Weighted cluster bounds for the ionic t–V model on a chain with four-rings, pentagons and four sites per cell at n = 3/8

Spinless fermions move on an infinite one-dimensional lattice with sites A, B, C and D in each cell. Each cell's bonds, with the far end's cell offset in brackets, are of three types:
  α: A–C, B–C, B–C(1), C–A(1)
  β: C–D
  γ: D–D(1)
Coordination numbers are 2 for A and B, 5 for C, and 3 for D.

  H = Σ_bonds [−t T_ij + V n_i n_j] + Σ_sites ε n_i,

with T_ij = c†_i c_j + h.c. and n_i = c†_i c_i. Here t = 1 and V = 1.5; ε = −0.5 on A and B; ε = 0.5 on C and D. There are n = 3/8 fermions per site, or 3/2 per cell, and e is the ground-state energy per site. How well do clusters of 2 to 14 sites bound e from below?

Bounds are rounded outwards (lower ones down, upper ones up), and levels are rounded down unless marked “about”; a tiny safety margin can shift even round values. Unless stated otherwise, gaps and percentages come from the printed numbers.

Single bonds. Sharing each site's terms equally among its bonds writes H − μ Σ n_i, with μ = −3, as a sum of two-site operators h.
  α, 4 per cell (1 = A, 2 = C): h = −T_12 + 1.5 n_1 n_2 + 1.25 n_1 + 0.7 n_2. With N = 0 to 2 fermions the lowest levels are 0, 0.975 − 0.025√1721 ≥ −0.0622 and 3.45.
  β, 1 per cell (1 = C, 2 = D): h = −T_12 + 1.5 n_1 n_2 + 0.7 n_1 + (7/6) n_2. The levels are 0, 14/15 − (1/30)√949 ≥ −0.0936 and 101/30.
  γ, 1 per cell (1 = D, 2 = D): h = −T_12 + 1.5 n_1 n_2 + (7/6)(n_1 + n_2). The levels are 0, 1/6 and 23/6.
A cell has ⟨Σ n_i⟩ = 1.5, so e ≥ [4 × (−0.0622) − 0.0936 + 0 − 3 × 1.5]/4 = −1.2106.

Upper bounds come from trial states. Uncorrelated sites, filled at random so as to minimize just the on-site terms, have energy −0.1875. A Hartree–Fock state in a quadrupled cell (densities that differ by up to 0.55 on equivalent sites) gives e ≤ −0.4699. A matrix-product state of bond dimension 16 gives e ≤ −0.4729. Large domains of trial states with densities 1/4 and 1/2 give e ≤ −0.4808. A gap is the distance from a lower bound to −0.4808, relative to the energy −0.1875 + 0.4808 = 0.2933 gained over the uncorrelated sites.

Anderson's clusters. Averaging a ground state over the lattice's symmetries keeps its energy and gives equivalent terms equal means. The equivalent sites are A ~ B. So if a cluster operator h has the same total coefficient, for each type of term, as one cell of H − μ Σ n_i, then 4e − 1.5μ = ⟨h⟩, which is at least the lowest level λ of h over all sectors of particle number. Each bound has its own best μ, and a cluster's means refer to a mixture of the lowest states of h with the right density. Several clusters (I, II, …) may share h, and then their λ add. In equal sharing, each of them counts once for every symmetric copy that it has per cell. The table gives the lower bound on e when each total is shared equally, and when the shares are optimized. Sites are named by position, so B1 is site B of cell 1.
row | sites | shape | bonds | largest sector | equal weights | optimized | gap | seconds
(a) | A0 C0 D0; C0 D0 D1 | path; path | 1α 1β; 1β 1γ | 3 | −1.3038 | −1.1122 | 215% | <0.1
(b) | C0 D0 D1; B0 C0 C1 | path; path | 1β 1γ; 2α | 3 | −1.0801 | −1.0650 | 199% | <0.1
(c) | B0 C0 D0 D1 | path | 1α 1β 1γ | 6 | −1.0990 | −1.0979 | 210% | <0.1
(d) | B0 C0 D0 C1 D1 | 5-ring | 2α 2β 1γ | 10 | −0.8853 | −0.8853 | 138% | <0.1
(e) | B0 D0 C1 D1 D2 | tree | 1α 1β 2γ | 10 | −1.0994 | −1.0965 | 210% | <0.1
(f) | B0 C0 D0 A1 C1 D1 | 4-ring, two 5-rings | 4α 2β 1γ | 20 | −0.7063 | −0.7063 | 77% | <0.1
(g) | B0 C0 D0 C1 D1 D2 | 5-ring, one dangling site | 2α 2β 2γ | 20 | −0.8922 | −0.8826 | 137% | <0.1
(h) | A0 B0 C0 D0 A1 C1 D1 | 4-ring, two 5-rings, one dangling site | 5α 2β 1γ | 35 | −0.6653 | −0.6367 | 53% | 0.1
(i) | D0 B1 C1 D1 C2 D2 D3 | 5-ring, two dangling sites | 2α 2β 3γ | 35 | −0.8838 | −0.8815 | 137% | <0.1
(j) | B0 C0 D0 A1 B1 C1 D1 A2 | 4-ring, two 5-rings, two dangling sites | 6α 2β 1γ | 70 | −0.6418 | −0.5984 | 40% | 0.1
(k) | D0 B1 C1 D1 A2 C2 D2 D3 | 4-ring, two 5-rings, two dangling sites | 4α 2β 3γ | 70 | −0.6367 | −0.6336 | 52% | <0.1
(l) | B0 C0 D0 A1 B1 C1 D1 A2 C2 | two 4-rings, two 5-rings | 8α 2β 1γ | 126 | −0.6601 | −0.5981 | 40% | 0.2
(m) | B0 C0 D0 A1 B1 C1 D1 A2 C2 D2 | two 4-rings, four 5-rings | 8α 3β 2γ | 252 | −0.6154 | −0.5545 | 25% | 0.3
(n) | B0 C0 D0 A1 B1 C1 D1 A2 B2 C2 D2 A3 | two 4-rings, four 5-rings, two dangling sites | 10α 3β 2γ | 924 | −0.5793 | −0.5373 | 19% | 1
(o) | B0 C0 A1 B1 C1 D1 A2 B2 C2 D2 A3 C3 | three 4-rings, two 5-rings | 12α 2β 1γ | 924 | −0.6435 | −0.5807 | 34% | 0.6
(p) | B0 C0 D0 A1 B1 C1 D1 A2 B2 C2 D2 A3 C3 D3 | three 4-rings, six 5-rings | 12α 4β 3γ | 3432 | −0.5678 | −0.5152 | 12% | 3
With equal weights (c), (e), (g), (i), (l) and (o) each lose to some smaller cluster. Optimized, (m) with 10 sites beats every equal-weight row.

Number the sites as listed, from 1. Row (a) has bonds α 12, β 23 in I and β 12, γ 23 in II. Its optimized weights, at μ = −0.76, round to
  h on I = −4 T_12 − T_23 + 6 n_1 n_2 + 1.5 n_2 n_3 + 0.52 n_1 + 1.26 n_2 − 0.74 n_3.
  h on II = −T_23 + 1.5 n_2 n_3 + n_2 + n_3.
With 0, 1, 2, … fermions the lowest levels are about 0.00, −3.309, −3.311, 8.54 on I; 0.000, 0.000, 0.000, 3.50 on II. The proved minima give e ≥ [−3.3114 − 0.0001 − 0.76 × 1.5]/4 ≥ −1.1129. A separate certificate, not shown, has less rounded coefficients, and its own minima over all particle numbers give −1.1122.

Row (b) has bonds β 12, γ 23 in I and α 12 13 in II. Its optimized weights, at μ = −1.2, round to
  h on I = −T_12 − T_23 + 1.5 n_1 n_2 + 1.5 n_2 n_3 + 0.52 n_1 + 1.3 n_2 + 0.4 n_3.
  h on II = −4(T_12 + T_13)/2 + 6(n_1 n_2 + n_1 n_3)/2 + 1.4 n_1 + 1.18(n_2 + n_3)/2.
The levels are about 0.00, −0.597, 0.25, 5.22 on I; 0.00, −1.862, −0.33, 8.58 on II. The proved minima give e ≥ [−0.5975 − 1.8623 − 1.2 × 1.5]/4 ≥ −1.0650.

Row (g) has bonds α 12 14, β 23 45, γ 35 56. Its optimized weights, at μ = −1.03, round to
  h = −1.41 T_12 − 2.59 T_14 − 0.44 T_23 − 0.56 T_45 − 0.38 T_35 − 0.62 T_56 + 2.76 n_1 n_2 + 3.24 n_1 n_4 + 0.46 n_2 n_3 + 1.04 n_4 n_5 − 0.78 n_3 n_5 + 2.28 n_5 n_6 + 1.06 n_1 + 0.03 n_2 + 1.5 n_4 + 0.22 n_3 + 0.72 n_5 + 0.59 n_6.
The levels are about 0.00, −1.987, −1.985, −1.981, 0.19, 3.81, 13.12. The proved minimum gives e ≥ [−1.9870 − 1.03 × 1.5]/4 = −0.8830. A separate certificate with less rounded coefficients gives −0.8826.

Row (l) has bonds α 12 16 24 46 56 59 68 89, β 23 67, γ 37. In its certificate, at μ = −0.05, h is the sum over rows of the coefficient times the average of the operators.
operators | equal share | mean at equal shares (uncertified) | optimized coefficient, rounded
T_ij on α bonds, total −4:
  T_12, T_24 | 1/4 | 0.49 | −0.46
  T_16, T_46 | 1/4 | 0.32 | −1.87
  T_56, T_68 | 1/4 | 0.27 | −1.62
  T_59, T_89 | 1/4 | 0.62 | −0.05
T_ij on β bonds, total −1:
  T_23 | 1/2 | 0.15 | −0.25
  T_67 | 1/2 | 0.13 | −0.75
n_i n_j on α bonds, total 6:
  n_1 n_2, n_2 n_4 | 1/4 | 0.02 | 0.95
  n_1 n_6, n_4 n_6 | 1/4 | 0.04 | 2.88
  n_5 n_6, n_6 n_8 | 1/4 | 0.02 | 2.17
  n_5 n_9, n_8 n_9 | 1/4 | 0.002 | 0
n_i n_j on β bonds, total 1.5:
  n_2 n_3 | 1/2 | 0.07 | 0.49
  n_6 n_7 | 1/2 | 0.06 | 1.01
n_i on A and B, total −0.9:
  n_1, n_4 | 1/2 | 0.48 | −0.66
  n_5, n_8 | 1/2 | 0.31 | −0.24
n_i on C, total 0.55:
  n_2 | 1/3 | 0.19 | −0.17
  n_6 | 1/3 | 0.15 | 0.72
  n_9 | 1/3 | 0.31 | 0
n_i on D, total 0.55:
  n_3 | 1/2 | 0.48 | 0.33
  n_7 | 1/2 | 0.49 | 0.22
The terms that leave no choice add −T_37 + 1.5 n_3 n_7.
The levels are about 0.00, −1.76, −2.275, −2.318, −2.314, −2.314, −2.306, −1.27, 1.79, 9.20. The proved minimum gives e ≥ [−2.3179 − 0.05 × 1.5]/4 ≥ −0.5983. A separate certificate with less rounded coefficients gives −0.5981. Equal weights let ⟨T_59⟩ exceed ⟨T_56⟩ by 0.35, and the optimum brings both to about 0.40.

Reweighting (l) gains 0.0620, or 35% of its gap at equal weights. By the unrounded bounds of separate runs, reweighting only T_ij gives 52% of that gain, only n_i gives 11% and only n_i n_j gives 9%. Reweighting all but T_ij gives 43%, all but n_i gives 95% and all but n_i n_j gives 90%.

The gap 0.1173 of (l) splits among the terms of H by the difference of their uncertified means:
term | coefficient per site | mean in the bound | in the best trial state | part of the gap
T_ij on α bonds | −1 | 0.400 | 0.339 | 0.061
T_ij on β bonds | −0.25 | 0.156 | 0.160 | −0.001
T_ij on γ bonds | −0.25 | 0.964 | 0.449 | 0.129
n_i n_j on α bonds | 1.5 | 0.033 | 0.042 | 0.014
n_i n_j on β bonds | 0.375 | 0.096 | 0.032 | −0.024
n_i n_j on γ bonds | 0.375 | 0.005 | 0.014 | 0.003
n_i on A and B | −0.25 | 0.386 | 0.515 | −0.032
n_i on C | 0.125 | 0.238 | 0.194 | −0.006
n_i on D | 0.125 | 0.490 | 0.276 | −0.027

Result: −0.5152 ≤ e ≤ −0.4808, a gap of 12%. The lower bound comes from row (p), by a separate certificate that is not shown. The best single-domain mean-field energy found, −0.4699, is too high by 0.0109 to 0.0453.